Two-sided bounds on the detachment energies of HAlP⁻

HAlP⁻ is linear, in the order H–Al–P along z. It has Al–H = 1.62 Å and Al–P = 2.09 Å. Ĥ is the Coulomb Hamiltonian of 10 electrons (20 more are frozen) in 8 orbitals: 7σ² 8σ² 9σ² 3π⁴ of Hartree–Fock (RHF) in aug-cc-pVDZ, and the span of their 3 most occupied MP2 natural virtuals. Its rounded integrals define a finite-basis problem, not the continuum one. Energies are in eV, with totals counted from E(RHF) = −583.218 Eh. The Fock levels are 7σ −14.15 (77% on P), 8σ −9.50 (56% on H), 9σ −4.30 (64% on P), 3π −2.10 (74% on P), 4π 9.20 and 10σ 10.75 (45% on P). Percentages are uncertified weights of orbitals on atoms and, below, of vectors in excitations i → a of the RHF determinant (only the largest are listed).

ψ is the lowest of 328 ¹A₁ states (in C₂v). Bound the vertical detachment energies I₁ ≤ I₂ ≤ …, counted within each symmetry, to ²B₂ and ²A₁ states of HAlP in the same orbitals, with trial spaces of up to n + 1 holes and n particles (1h, 2h1p, …) and sharp floors under higher levels. Bounds are rounded outwards. Widths are taken from the printed bounds; other table entries, intermediate steps and diagnostics use unrounded values.

As exceptions, the intervals for I + ε and comparisons between bounds come from the printed numbers. In the tables, the Ritz value θ₁ is an upper bound, and so is rounded up.

A converged Temple bound fixes ψ's energy at −1.8049. Counted from there, Ritz values θ_j are upper bounds on I_j. Let W be the Gram matrix of their residuals, with W₁₁ = σ₁². Let β_m be level m + 1, rounded down after an untimed diagonalization and proved by a Cholesky factorization, so that I_(m+1) ≥ β_m. If θ_m < β_m, the eigenvalues of the m×m matrix θ_j δ_jk − W_jk/√((β_m − θ_j)(β_m − θ_k)) are lower bounds on I₁ to I_m (Lehmann; Temple for m = 1).

²B₂ has 588 states, beginning with 91% 3π hole, 88% 3π² → 4π, 93% 3π² → 4π and 87% 3π² → 4π, and β₁ = 6.58, β₂ = 7.44 and β₃ = 8.09. The bare 3π hole has θ = 2.096 + 1.805, and 25% of its variance is from 2h1p terms; its largest part is 26% 9σ 3π² → 4π 10σ. At 4h3p, θ₁ = 2.114, θ₂ = 6.640, W₁₁ = 1.037, W₂₂ = 1.489 and |W₁₂| = 0.1407. Temple gives I₁ ≥ 2.114 − 1.037/(6.58 − 2.114) ≈ 1.88. For m = 2 the diagonal is 2.114 − 1.037/5.326 = 1.92 and 6.640 − 1.489/0.800 = 4.78, and the coupling 0.1407/√(5.326×0.800) = 0.0682, so I₁ ≥ 1.91 and I₂ ≥ 4.78.
space | size | ms | θ₁ | σ₁ | I₁ ≥ (m = 1) | I₁ ≥ (m = 2) | I₁ ≥ (m = 3) | I₂ without β₁
1h | 1 | 1 | 3.91 | 6.34 | −11.09 | – | – | –
2h1p | 20 | 2 | 3.21 | 4.91 | −3.94 | – | – | ≤ 7.84
3h2p | 117 | 3 | 2.26 | 2.43 | 0.89 | −22.75 | −33.97 | [1.13, 7.08]
4h3p | 320 | 8 | 2.12 | 1.02 | 1.88 | 1.91 | 1.93 | [5.42, 6.64]
5h4p | 506 | 19 | 2.090 | 0.477 | 2.039 | 2.047 | 2.051 | [6.516, 6.592]
6h5p | 578 | 27 | 2.0845 | 0.0395 | 2.0841 | 2.0841 | 2.0842 | [6.5882, 6.5894]
At 5h4p, m = 3 is 1.3 times as tight as Temple. At 3h2p, m = 3 is 26 times looser than Temple.

²A₁ has 616 states, beginning with 86% 9σ hole, 49% 9σ 3π → 4π, 79% 3π² → 10σ and 35% 3π² → 10σ, and β₁ = 8.03, β₂ = 8.25 and β₃ = 8.51. The bare 9σ hole has θ = 4.303 + 1.805, and 42% of its variance is from 2h1p terms; its largest part is 30% 9σ 3π² → 4π². At 3h2p, Temple gives I₁ ≥ 3.983 − 2.947²/(8.03 − 3.983) ≈ 1.83.
space | size | ms | θ₁ | σ₁ | I₁ ≥ (m = 1) | I₁ ≥ (m = 2) | I₁ ≥ (m = 3)
1h | 3 | 2 | 6.11 | 7.17 | −20.63 | – | –
2h1p | 26 | 2 | 4.74 | 4.59 | −1.67 | – | –
3h2p | 129 | 3 | 3.99 | 2.95 | 1.83 | – | –
4h3p | 334 | 8 | 3.75 | 1.20 | 3.40 | −17.27 | −2.11
5h4p | 528 | 23 | 3.715 | 0.616 | 3.626 | 3.626 | 3.634
6h5p | 602 | 30 | 3.7063 | 0.171 | 3.6994 | 3.6997 | 3.7001
At 4h3p, m = 2 is 60 times looser than Temple.

The best bounds, including those from β, compare with Koopmans' theorem (ε is the Fock level, as rounded) as follows, for the distinct tabulated levels enclosed to within 2 eV:
state | largest part | I | width/I | Koopmans' −ε | I + ε
1 ²B₂ | 91% 3π hole | [2.0842, 2.0845] | 0.014% | 2.10 | [−0.0158, −0.0155]
1 ²A₁ | 86% 9σ hole | [3.7001, 3.7063] | 0.17% | 4.30 | [−0.5999, −0.5937]
2 ²B₂ | 88% 3π² → 4π | [6.5882, 6.5894] | 0.018% | – | –